Certified correlations of the spin-(3/2, 1, 1) Heisenberg distorted diamond chain

Each cell n ∈ ℤ has spins aₙ, bₙ and cₙ of lengths 3/2, 1 and 1 (ħ = 1), and

H = Σₙ [aₙ·bₙ + cₙ·aₙ₊₁ + 1.5 bₙ·cₙ + 0.75 (aₙ·cₙ + bₙ·aₙ₊₁)].

Bound the mean of O = aₙ·bₙ, averaged over n, in every ground state, and then other correlations.

Bounds are rounded outwards (lower ones down, upper ones up). Widths come from the printed bounds.

The spectrum of O runs from −2.5 to 1.5. A matrix-product state of bond dimension χ = 48 has energy at most U = −5.0968 per cell. A ground state of H is a trial state for H + tΣₙO, so if that operator's energy is at least L(t), then t⟨O⟩ ≥ L(t) − U.

For t = −0.5, that operator is the sum of the translates of

K = 0.5 a₁·b₁ + c₁·a₂ + 1.5 b₁·c₁ + 0.75 a₁·c₁ + 0.75 b₁·a₂.

The lowest sectors of K begin at −4.520 for total spin 1, −4.6013 for 2 and −3.455 for 3. So ⟨O⟩ ≤ (−4.602 + 5.0968)/(−0.5) ≤ −0.989.

Averaged over translations, any state's density matrix on the consecutive sites b₁, c₁, a₂, b₂, c₂, a₃, b₃ (written b₁…b₃) has equal marginals on its first and last four spins. Minimizing the energy over all such matrices, at round values of t picked with hindsight from the optimization below, gives:

t | L(t) | ⟨O⟩
−1 | −4.574 | ≤ −0.522
−0.5 | −4.580 | ≤ −1.033
−0.2 | −4.9200 | ≤ −0.884
0.5 | −6.218 | ≥ −2.243
1 | −7.295 | ≥ −2.199
2 | −9.616 | ≥ −2.260

With t optimized for each side, and shown rounded, the interval closes as follows. Each row rests on separate certificates, which are not printed. At infinite t, H drops out, which leaves a bound on O alone, such as an end of its spectrum. Widths are fractions of the operator's spectral range.

best cluster tried of each length, by L(0) | L(0) | best t (lower, upper) | ⟨O⟩ | width | time
a₁…a₂ | −5.598 | ∞, −0.438 | −2.5 to −1.043 | 36% | 0.2 s
a₁…b₂ | −5.516 | 4.8, −0.438 | −2.459 to −1.043 | 35% | 0.2 s
a₁…c₂ | −5.335 | 1.21, −0.438 | −2.271 to −1.043 | 31% | 0.5 s
b₁…b₃ | −5.250 | 0.884, −0.356 | −2.196 to −1.097 | 27% | 2 s

Without any U, b₁…b₃ allows −2.5 to 1.5; with U = −3.812 (χ = 1), −2.5 to 0.761; with U = −4.774 (χ = 2), −2.419 to −0.431; with U = −4.976 (χ = 4), −2.305 to −0.793.

The same method bounds other means. The last two columns, from the density matrix that gives L(0) and from the trial state, are uncertified.

operator | spectral range | proved on b₁…b₃ | width | at L(0) | trial state
aₙ·bₙ | 4 | −2.196 to −1.097 | 27% | −1.750 | −1.832
bₙ·cₙ | 3 | −0.895 to 0.798 | 56% | −0.129 | −0.110
aₙ·cₙ | 4 | −1.827 to −0.134 | 42% | −1.061 | −0.845
(aₙ·bₙ)² | 5.25 | 2.455 to 5.281 | 54% | 4.063 | 4.288
(bₙ·cₙ)² | 3 | 1 to 1.470 | 16% | 1.040 | 1.107
cₙ·bₙ₊₁ | 3 | −0.191 to 1 | 40% | 0.732 | 0.673
aₙ·aₙ₊₁ | 6 | 0.879 to 2.248 | 23% | 1.947 | 1.483
bₙ·bₙ₊₁ | 3 | −0.543 to 0.978 | 51% | 0.257 | 0.281
aₙ·bₙ₊₁ | 4 | −1.710 to −0.104 | 40% | −0.987 | −0.735

The signs of ⟨bₙ·cₙ⟩, ⟨cₙ·bₙ₊₁⟩ and ⟨bₙ·bₙ₊₁⟩ stay open.